Sum-rule bounds on the polarizability of H₃CZnH

H₃CZnH has C–Zn–H′ in that order along the threefold axis z, and one H in the yz plane. It has C–H = 1.10 Å, C–Zn = 1.95 Å, Zn–H′ = 1.55 Å and ∠HCZn = 111°. Ĥ is the Coulomb Hamiltonian of 8 electrons (32 more are frozen) in 8 orbitals: 5e⁴ 9a₁² 10a₁² of Hartree–Fock (RHF) in aug-cc-pVDZ, and the 4 virtual combinations spanning their coupled response to an electric field along x. Its rounded integrals define a finite-basis problem, not the continuum one. Energies are in Eh, with totals counted from E(RHF) = −1818.013 Eh. The Fock levels are 5e −0.524 (54% on C), 9a₁ −0.446 (48% on Zn), 10a₁ −0.376 (48% on C), v₁ 0.100 (97% on Zn), v₂ 0.220, v₃ 0.280 and v₄ 0.326. Percentages are uncertified weights of orbitals on sets of like atoms and, below, of vectors in excitations i → a of the RHF determinant (only the largest are listed).

ψ is the lowest of 900 ¹A′ states (in Cs). An excited state n, at ω above it, has strength s = |⟨n|X|ψ⟩|², where X sums the electrons' coordinates. Bound α_xx = 2Σs/ω in atomic units, from the sums m_k = Σsωᵏ, which are expectation values in ψ, and a sharp floor under ω. Bounds are rounded outwards. Widths are taken from the printed bounds; other table entries, intermediate steps and diagnostics use unrounded values.

X takes ψ into 864 excited ¹A″ states, as 33% 9a₁ → v₁, 29% 5e → v₂ and 11% 10a₁ → v₄. The lowest (96% 10a₁ → v₁) has ω ≥ Δ = 0.259. Both ψ and Δ come from an untimed diagonalization, and are then verified. The sums are m₀ = 7.33286, m₁ = 3.50222, m₂ = 1.74099 and m₃ = 0.899741. Putting every ω at Δ gives Unsöld's α_xx ≤ 2m₀/Δ = 14.666/0.259 ≈ 56.7. The mean is a₁ = m₁/m₀ = 0.47761, so by convexity α_xx ≥ 14.666/0.47761 ≈ 30.7. With the variance b₁² = m₂/m₀ − a₁² ≈ 0.00932, the worst case is a 2×2 matrix with elements a₁, b₁ and a* that has one level at Δ. That needs a* = 0.259 + 0.00932/(0.47761 − 0.259) ≈ 0.3016, so α_xx ≤ 14.666/(0.47761 − 0.00932/0.3016) ≈ 32.9. From m₃ the true element is a₂ ≈ 0.5212, and 14.666/(0.47761 − 0.00932/0.5212) ≈ 31.90 is a lower bound again. In general the sums through m_2k fix k Lanczos steps, and α_xx = 2m₀/(a₁ − b₁²/(a₂ − b₂²/…)). As the derivatives of 1/ω alternate in sign, this is too low when cut off after a_k (Gauss), and too high when closed by the a* that puts a pole at Δ (Radau):
k | a_k | b_k | a* | α_xx ≥ | ≤ | width/middle
1 | 0.4776 | 0.09652 | 0.3016 | 30.7 | 32.9 | 6.9%
2 | 0.5212 | 0.2686 | 0.5876 | 31.90 | 32.29 | 1.2%
3 | 1.273 | 0.4113 | 0.5057 | 32.052 | 32.117 | 0.20%
4 | 1.399 | 0.5409 | 0.5865 | 32.070 | 32.083 | 0.041%
5 | 1.356 | 0.8819 | 1.270 | 32.0744 | 32.0791 | 0.015%

The 5 steps take 2 ms. At k = 2, Gauss puts the rounded strengths 4.475 at 0.400 and 2.858 at 0.598, and Radau 0.767 at 0.259, 6.329 at 0.491 and 0.237 at 0.837. The uncertified spectrum's main lines are 2.13 at 0.349 (95% 9a₁ → v₁), 1.28 at 0.493 (57% 10a₁ → v₄) and 2.33 at 0.561 (54% 5e → v₃). Radau's pole at Δ gives 18% of its bound, but the real level only 0.99% of α_xx. The upper side has 54% of the unrounded slack. The oscillator strengths sum to 2m₁ = 7.00, against 8 active electrons.

For comparison, coupled Hartree–Fock with all electrons and all of aug-cc-pVDZ gives α_xx = 33.6 (uncertified). At a frequency ν < 0.259, 2/ω becomes 1/(ω − ν) + 1/(ω + ν). At k = 5, the ν² coefficient of α_xx lies in [176.26, 177.09], and α_xx(ν) in:
ν | k = 1 | k = 2 | k = 5
0.078 | [31.5, 34.3] | [32.94, 33.56] | [33.191, 33.203]
0.16 | [34.5, 41.0] | [36.8, 39.1] | [37.514, 37.603]
0.23 | [39.9, 73.1] | [44.5, 61.7] | [46.7, 48.4]

Changing C–Zn from 1.95 Å, with new orbitals:
C–Zn | Δ | m₀ | a₁ | b₁ | α_xx at k = 1 | at k = 5
1.70 Å | 0.270 | 7.161 | 0.4858 | 0.0981 | [29.4, 31.5] | [30.8311, 30.8371]
2.30 Å | 0.232 | 7.551 | 0.4612 | 0.0980 | [32.7, 35.5] | [34.3460, 34.3527]
2.60 Å | 0.207 | 7.745 | 0.4456 | 0.105 | [34.7, 38.6] | [37.008, 37.027]
3.10 Å | 0.172 | 8.089 | 0.4220 | 0.121 | [38.3, 45.2] | [42.716, 42.753]

So α_xx rises at each step from 1.70 Å to 3.10 Å.